Stretching zero-point energy of methoxymethanol

Consider the 9 bonds of methoxymethanol (SMILES COCO), with the dihedrals O–C–O–C near 65° and O–C–O–H near 65°, leaving out all other motion: 1 is C–O (1.412 Å, a = 2 Å⁻¹); 2 is C–O (1.396 Å, a = 2.11 Å⁻¹); 3 is C–O (1.399 Å, a = 2.08 Å⁻¹); 4 is C–H (1.104 Å, a = 1.95 Å⁻¹); 5 is C–H (1.108 Å, a = 1.97 Å⁻¹); 6 is C–H (1.099 Å, a = 1.93 Å⁻¹); 7 is C–H (1.106 Å, a = 1.97 Å⁻¹); 8 is C–H (1.108 Å, a = 1.97 Å⁻¹); 9 is O–H (0.968 Å, a = 2.35 Å⁻¹). With Δrᵢ a bond's extension and aᵢ its Morse parameter, let xᵢ = aᵢΔrᵢ ∈ ℝ, pᵢ = −i∂/∂xᵢ and yᵢ = 1 − exp(−xᵢ). Wilson's kinetic matrix and B3LYP/def2-SVP force constants, rounded and without couplings under 0.4%, give symmetric matrices g and f. In cm⁻¹, H = p·gp + y·fy, with

p·gp = 9.83p₁² + 10.9p₂² + 10.6p₃² + 68.9p₄² + 70.4(p₅² + p₇² + p₈²) + 67.5p₆² + 98.2p₉² − 3.7p₁p₂ − 4.1p₁p₄ − 4p₁p₅ − 3.3p₁p₆ − 5p₂p₃ − 3.1(p₂p₇ + p₃p₈ + p₃p₉) − 4.2p₂p₈ − 4.3p₃p₇ − 3.4(p₄p₅ + p₅p₆) − 3.5p₄p₆ − 3.6p₇p₈,
y·fy = 34900y₁² + 31600y₂² + 32600(y₃² + y₈²) + 34300y₄² + 32400y₅² + 36300y₆² + 33000y₇² + 37000y₉² + 2300y₁y₂ − 700y₁y₃ + 2900y₁y₄ + 3500y₁y₅ + 2100y₁y₆ − 390(y₁y₇ + y₂y₆) + 9300y₂y₃ − 1000y₂y₄ − 370y₂y₅ + 2500(y₂y₇ + y₃y₈) + 3000(y₂y₈ + y₃y₇) + 470y₃y₄ + 570y₄y₅ + 410y₄y₆ + 430y₅y₆ + 670y₇y₈.

Bound its lowest eigenvalue E. All claims are about this model, not about experiment.

Bounds, including any figure marked "at least", are rounded outwards (lower ones down, upper ones up); within lower bounds, ε and d·η/2 are rounded up, and the bonds' energies down. The percentages below come from the printed numbers.

Uncoupled, each bond would be a Morse oscillator with energy √(gᵢᵢfᵢᵢ) − gᵢᵢ/4, in all 583.262 + 584.165 + 585.194 + 1520.068 + 1492.685 + 1548.452 + 1506.605 + 1497.339 + 1881.598 = 11199.368. Since |2gᵢⱼpᵢpⱼ| ≤ ε(gᵢᵢpᵢ² + gⱼⱼpⱼ²) for ε = |gᵢⱼ|/√(gᵢᵢgⱼⱼ), and likewise for f, paying for the cross terms leaves the shares (0.6, 0.456, 0.582, 0.87, 0.873, 0.884, 0.839, 0.841, 0.951) of the gᵢᵢ and (0.823, 0.706, 0.751, 0.919, 0.925, 0.951, 0.898, 0.903, 1) of the fᵢᵢ. So E ≥ 410.11 + 331.75 + 387.09 + 1359.6 + 1341.81 + 1420.31 + 1308.24 + 1305.39 + 1835.51 = 9699.81, and with one quantum in bond 2 the next level is at least 10355.87.

Completing a square with any vector field F(x) gives p·gp ≥ div F − F·g⁻¹F. Take F = N(y − η) for a matrix N with diagonal d, so that div F = Σdᵢ(1 − yᵢ), and put η = f⁻¹d/2. What remains is a quadratic form, and

E ≥ tr N − d·η/2 whenever f − Nᵀg⁻¹N ⪰ 0.

For N = diag(471.3, 443.3, 479.4, 1474.6, 1455.4, 1505, 1458.2, 1452.3, 1874) that matrix has the pivots 11100, 10800, 8910, 2290, 1720, 1090, 1860, 860, 0.416, and E ≥ 10613.5 − 105.16. The choice N = √(gf) makes the matrix vanish. Its trace is half the sum of the harmonic frequencies 1031.3, 1165.6, 1241.4, 2992.5, 3005.4, 3063.4, 3078.0, 3146.1, 3812.8, which before their rounding is at least 11268.26. It has d = (575.99, 568.69, 572.62, 1535.97, 1508.89, 1564.41, 1522.45, 1513.22, 1906.02) and η = (0.00553, 0.00660, 0.00585, 0.0219, 0.0227, 0.0212, 0.0224, 0.0225, 0.0258), whose unrounded values give d·η/2 ≤ 114.19.

From above, take the product of exp(−bᵢ(1 − mᵢ)xᵢ + bᵢyᵢ), with b = (59.58, 53.84, 55.46, 22.31, 21.45, 23.19, 21.65, 21.52, 19.41) and means ⟨y⟩ = m = (0.00567, 0.00685, 0.00605, 0.0219, 0.0227, 0.0212, 0.0224, 0.0225, 0.0258). Its energy is 5544.38 (kinetic) + 5544.83 (variances) + 114.82 (m·fm). Ritz's method multiplies it by polynomials in y. Each distance below is to the best opposite bound, 11154.07 or 11154.29, relative to the anharmonic correction 114.19.

method | bound | distance | time
N diagonal | ≥ 10508.34 | 566% | 50 ms
N on bonds that meet (37 entries) | ≥ 11117.7 | 32% | 80 ms
N full (81 entries) | ≥ 11154.07 | 0.19% | 50 ms
degree 0 (1 function) | ≤ 11204.1 | 44% | 50 ms
degree 2 (55 functions) | ≤ 11156.3 | 2.0% | 70 ms
degree 4 (715 functions) | ≤ 11154.37 | 0.26% | 100 ms
degree 6 (5005 functions) | ≤ 11154.29 | 0.19% | 500 ms

Temple's inequality cannot start, since 10355.87 is 798 below the trial energy. So 11154.07 ≤ E ≤ 11154.29 for methoxymethanol, and the uncoupled value is too high by at least 45.

Forcing some entries of N to zero, and maximizing its trace again, shows what the 5 kinds of pair with the largest |NᵢⱼNⱼᵢ| are worth; the loss is the fall in the lower bound. Couplings are relative to the geometric mean of the diagonal, and the correlation of the y's is the Ritz state's.

pairs | bonds | in g | in f | correlation | loss
(1,2) | C–O, C–O | −0.179 | 0.035 | −0.110 | 74
(2,3) | C–O, C–O | −0.233 | 0.145 | −0.190 | 56
(1,5) | C–O, C–H | −0.076 | 0.052 | −0.058 | 20
(3,9) | C–O, O–H | −0.048 | 0 | −0.020 | 34
(2,8) | C–O, C–H | −0.076 | 0.047 | −0.052 | 20

For other masses, recalculate the full N, and the Ritz value at degree 6 with b and m adapted to the new g. A deuteron on bond 4 makes g₄₄ = 37.12 and 10751.25 ≤ E ≤ 10751.47. A deuteron on bond 5 makes g₅₅ = 37.97 and 10759.21 ≤ E ≤ 10759.43. A deuteron on bond 6 makes g₆₆ = 36.37 and 10744.17 ≤ E ≤ 10744.39. A deuteron on bond 7 makes g₇₇ = 37.97 and 10754.52 ≤ E ≤ 10754.75. A deuteron on bond 8 makes g₈₈ = 37.97 and 10757.03 ≤ E ≤ 10757.25. A deuteron on bond 9 makes g₉₉ = 52.05 and 10646.81 ≤ E ≤ 10647.03. In this model deuterium therefore prefers bond 9 (O–H), by at least 97 cm⁻¹.

Gaps and ratios use the printed bounds unless stated. Intermediate decimals and uncertified values are each rounded from full precision. The final lower bound is that of the full N, kept to eight decimals.